Anharmonic zero-point energy of HPO

In dimensionless normal coordinates q ∈ ℝ³, without rotational and Coriolis terms, model HPO by H = Σωᵢ(pᵢ² + qᵢ²)/2 + V₃ + V₄ + 0.4Σqᵢ⁶, with pᵢ = −i∂ᵢ. In cm⁻¹, ω₁ = 2088 (P–H stretch), ω₂ = 1225 (O–P stretch) and ω₃ = 1003 (bend), and

V₃ = −234q₁³ + 33q₁²q₂ − 40q₁²q₃ + 82q₁q₃² − 64q₂³ − 18q₃³,
V₄ = 35q₁⁴ − 60q₁²q₃² + 4.5q₂⁴ + 2.1q₃⁴.

These are the leading terms, rounded, of a fit to B3LYP/def2-TZVPP gradients, and the sextic wall is added by hand. Bound the lowest eigenvalue E. All claims are about this model, not about experiment.

Bounds, including any figure marked "at least", are rounded outwards (lower ones down, upper ones up), and the threshold for t is rounded up. Widths and percentages come from the printed numbers.

The wall is needed. Without it, the potential along q = t(1, 0, 1) is 1545.5t² − 210t³ − 22.9t⁴, negative beyond t = 4.83, so a wave packet moved out there has arbitrarily low energy.

The harmonic ground state has energy 2158, plus ¾(35 + 4.5 + 2.1) + ¼(−60) = 16.2 from V₄ and 2.25 from the wall. So E ≤ 2176.45. At second order, V₃'s mean slopes lower this by 310²/4176 + 79.5²/2450 + 47²/2006 = 26.69, and its three-quantum states by 8.01 (6.56 from q₁³). The result, 2141.75, is no bound.

For polynomials Wᵢ(q), ‖(∂ᵢ + Wᵢ)ψ‖² ≥ 0 says that pᵢ² ≥ ∂ᵢWᵢ − Wᵢ². So E ≥ L if the potential plus Σωᵢ(∂ᵢWᵢ − Wᵢ²)/2 − L is a sum of squares. A semidefinite program finds W and a Gram matrix of size 20, which are then made exact and checked. The slack is the distance from L to the best upper bound, 2143.84, relative to the 32.6 by which the harmonic state lies above that.

terms in Wᵢ | coefficients | L | slack | time
linear | 12 | 1569.3 | 1760% | 100 ms
linear, and qᵢ², qᵢ³ | 18 | 2071.2 | 223% | 100 ms
any quadratic (without qᵢ³) | 30 | 1956.5 | 575% | 100 ms
cubic in qᵢ and one other mode | 48 | 2139.7 | 13% | 100 ms
any cubic | 60 | 2139.7 | 13% | 200 ms

Ritz's method gives E ≤ 2150.76 with up to 2 quanta (10 states), 2143.91 with up to 4 quanta (35 states), 2143.85 with up to 6 quanta (84 states) and 2143.84 with up to 14 quanta (680 states).

The last certificate's largest terms are

W₁ ≈ 0.997q₁ − 0.108q₁² − 0.099 + 0.016q₃² − 0.012q₁q₃²
W₂ ≈ 1.002q₂ − 0.052q₂² − 0.044 + 0.013q₁² + 0.003q₂³
W₃ ≈ 0.993q₃ + 0.046q₁q₃ − 0.034q₁²q₃ − 0.029 − 0.022q₁²

To first order, −234q₁³ calls for 3·(−234)/6264 = −0.11 as the coefficient of q₁² in W₁; the optimum has −0.11. The dual program is a relaxation: it minimizes the energy over moments of q that obey just these inequalities. The next table gives the fall in L when one Wᵢ alone is kept linear, and uncertified moments for linear W / cubic W / the best Ritz state.

mode | loss | ⟨q⟩ | ⟨q²⟩ | ⟨q⁴⟩
1 (2088) | 230 | 0.093 / 0.148 / 0.144 | 0.798 / 0.543 / 0.535 | 19.50 / 0.71 / 0.89
2 (1225) | 59 | 0.017 / 0.063 / 0.062 | 0.558 / 0.505 / 0.504 | 4.60 / 0.76 / 0.77
3 (1003) | 30 | 0.062 / 0.050 / 0.050 | 0.794 / 0.511 / 0.510 | 19.72 / 0.79 / 0.78

Of the first row's slack, the second row (one-mode terms) removes 87%, and the fourth (those and pairs of modes) 99.28%. For this model of HPO, 2139.7 ≤ E ≤ 2143.84, a width of 0.19% of E. The harmonic value 2158 is too high by at least 14, and the second-order one is not excluded. With the wall raised from 0.4, the same methods give [2143.9, 2149.0] (width 5.1) at 1.2 and [2154, 2166] (width 12) at 4.

Gaps and ratios use the printed bounds unless stated. Intermediate decimals and uncertified values are each rounded from full precision. The final lower bound is the row 'any cubic', and needs its whole certificate, not just the terms printed.